Casimir bounds for Fe₈ as a butterfly with four outer sites

All 8 sites are Fe³⁺ (s = 5/2). H = Σ J Sᵢ·Sⱼ over 13 bonds (model values, cm⁻¹):
J = 120 on 1–3, 1–4, 2–3, 2–4
J = 35 on 3–5, 3–7, 4–6, 4–8
J = 20 on 1–2
J = 15 on 1–5, 1–6, 2–7, 2–8
Bound E₀, the lowest of its 1,679,616 energies, by splitting H into solvable pieces.

Bounds, including those in the coupled state's steps, are rounded outwards (lower ones down, upper ones up). Gaps, the slack and its shares come from the printed numbers.

If H is a sum of pieces, E₀ is at least the sum of their lowest eigenvalues. S(A) sums the spins on the sites A, so S(A)² = Σ s(s+1) + 2Σ Sᵢ·Sⱼ. Two such spins of sizes a and b, coupled to c (written a ⊗ b → c), have S(A)·S(B) = [c(c+1) − a(a+1) − b(b+1)]/2. Images are under the 4 symmetries generated by (3 4)(5 6)(7 8) and (1 2)(5 7)(6 8).

Minimizing each bond, E₀ ≥ −20×(5/2)×(5/2 + 1) − 4×120×(5/2)×(5/2 + 1) − 4×15×(5/2)×(5/2 + 1) − 4×35×(5/2)×(5/2 + 1) = −6125. That would need S₁·S(2…6) = −5×8.75 = −43.75, below its minimum −33.75.

A star is a site with some of its neighbours. A linear program shares the couplings among stars:
  10 S₁·S(2…6) ≥ −10×(5/2)×(25/2 + 1) = −337.5; likewise S₂·S(1,3,4,7,8)
  5 S₁·S(3,4,5,6) ≥ −5×(5/2)×(10 + 1) = −137.5; likewise S₂·S(3,4,7,8)
  35 S₃·S(1,2,5,7) ≥ −35×(5/2)×(10 + 1) = −962.5; likewise S₄·S(1,2,6,8)
  70 S₁·S(3,4) ≥ −70×(5/2)×(5 + 1) = −1050; likewise S₂·S(3,4)
Pairs in several pieces get their full J: 2×10 = 20 on 1–2; 70 + 35 + 10 + 5 = 120 on 1–3; 10 + 5 = 15 on 1–5 (and pairs equivalent by symmetry). So E₀ ≥ −2×337.5 − 2×137.5 − 2×962.5 − 2×1050 = −4975. No weights do better: ⟨Sᵢ·Sⱼ⟩ = −6.25 on 1–2, 1–5, 1–6, 2–7, 2–8, 3–5, 3–7, 4–6, 4–8; −7.5 on 1–3, 1–4, 2–3, 2–4 obeys all such inequalities at this energy. But it makes S(1,2,3)² = 26.25 + 2×(−6.25 − 2×7.5) = −16.25, below its minimum 0.75.

Adding triangles:
  20 S₃·S(1,2,5,7) ≥ −20×(5/2)×(10 + 1) = −550; likewise S₄·S(1,2,6,8)
  75 S₁·S(3,4) ≥ −75×(5/2)×(5 + 1) = −1125; likewise S₂·S(3,4)
  5 S(1,2,3)² ≥ 5×(1/2)×(3/2) = 3.75; likewise S(1,2,4)²
  7.5 S(1,3,5)² ≥ 7.5×(1/2)×(3/2) = 5.625; likewise S(1,4,6)², S(2,3,7)² and S(2,4,8)²
Pairs in several pieces get their full J: 2×10 = 20 on 1–2; 75 + 20 + 15 + 10 = 120 on 1–3; 20 + 15 = 35 on 3–5 (and pairs equivalent by symmetry). Subtract the squares' s(s+1) terms, 120×8.75 = 1050. So E₀ ≥ −2×550 − 2×1125 + 2×3.75 + 4×5.625 − 1050 = −4370. Bicliques such as S(1,2)·S(3,4) gain nothing.

S(A)², S(B)² and S(A)·S(B) commute, so mixed pieces are solvable too, bonded or not:
  35 S₃·S(1,2,5) + 5 S(1,2,5)² is least at 5/2 ⊗ 15/2 → 5: 35×(−21.25) + 5×63.75 = −425 [4 images]
  −10 S₁·S(2,7) + 2.5 S(2,7)² is least at 5/2 ⊗ 5 → 15/2: −10×12.5 + 2.5×30 = −50 [4 images]
  50 S₃·S(1,2) + 5 S(1,2)² is least at 5/2 ⊗ 5 → 5/2: 50×(−15) + 5×30 = −600 [2 images]
Pairs in several pieces get their full J: 6×10 − 4×10 = 20 on 1–2; 50 + 2×35 = 120 on 1–3; 10 + 5 = 15 on 1–5; 10 − 10 = 0 on 1–7 (and pairs equivalent by symmetry). Subtract the squares' s(s+1) terms, 100×8.75 = 875. So E₀ ≥ −4×425 − 4×50 − 2×600 − 875 = −3975.

Any state's mean energy bounds E₀ from above. A collinear state with 3, 4 down frustrates 1–2, 1–5, 1–6, 2–7, 2–8 and gives −4×750 − 4×218.75 + 4×93.75 + 125 = −3375. In a coupled state Sᵢ acts as gᵢS(A) (projection theorem), with g = 1 at first. Joining A to B adds the energy K times the product S(A)·S(B), where K = Σ J gᵢgⱼ over the bonds between them:
  Align S(1,2,5) to 15/2: g = 1/3, inner bonds 20×6.25 + 15×6.25 = 218.75.
  Align S(6,8) to 5: g = 1/2.
  S(1,2,5) with S₃, 15/2 ⊗ 5/2 → 5: product (30 − 63.75 − 8.75)/2 = −21.25, K = 2×120×(1/3) + 35×(1/3) = 275/3, energy −23375/12; g scales by (63.75 − 21.25)/30 = 17/12 and −5/12.
  S(1,2,3,5) with S(6,8), 5 ⊗ 5 → 10: product (110 − 30 − 30)/2 = 25, K = 2×15×(17/36)×(1/2) = 85/12, energy 2125/12; g scales by 1/2 and 1/2.
  S(1,2,3,5,6,8) with S₄, 10 ⊗ 5/2 → 15/2: product (63.75 − 110 − 8.75)/2 = −27.5, K = 2×120×(17/72) + 2×35×(1/4) = 445/6, energy −24475/12; g scales by (110 − 27.5)/63.75 = 22/17 and −5/17.
  S(1…6,8) with S₇, 15/2 ⊗ 5/2 → 10: product (110 − 63.75 − 8.75)/2 = 18.75, K = 15×(11/36) + 35×(−55/204) = −165/34, energy < −90.99.
So E₀ ≤ 218.75 − 23375/12 + 2125/12 − 24475/12 − 90.99 < −3682.6, with S = 10.

method | certified E₀ | relative gap to −3841.6
13 bonds | ≥ −6125.0 | 59%
+ 78 stars | ≥ −4975.0 | 30%
+ 6 triangles | ≥ −4370.0 | 14%
+ 5 bicliques | ≥ −4370.0 | 14%
10 pieces as above | ≥ −3975.0 | 3.5%
SDP, ⟨O†O⟩ ≥ 0 for O linear in the spins (10 moments, <0.1 s) | ≥ −4725.1 | 23%
SDP, O quadratic (128 moments, 0.3 s) | ≥ −3847.5 | 0.15%
collinear | ≤ −3375.0 | 12%
coupled | ≤ −3682.6 | 4.1%
matrix-product state (80 multiplets kept, S = 10, 3 s) | ≤ −3841.6 | 0

Uncertified ⟨Sᵢ·Sⱼ⟩, averaged over images, in the matrix-product state (coupled state in brackets): 6.25 (6.25) on 1–2, −7.25 (−6.79) on 1–3, 5.50 (5.95) on 1–5, −5.82 (−6.47) on 3–5. The last split's slack, −3841.6 + 3975 = 133.4, divides among its pieces by how far their means in that state (from unrounded correlations) exceed their minima:
piece | mean | minimum | share with images
35 S₃·S(1,2,5) + 5 S(1,2,5)² | −407.7 | −425 | 52%
50 S₃·S(1,2) + 5 S(1,2)² | −575.3 | −600 | 37%
−10 S₁·S(2,7) + 2.5 S(2,7)² | −46.3 | −50 | 11%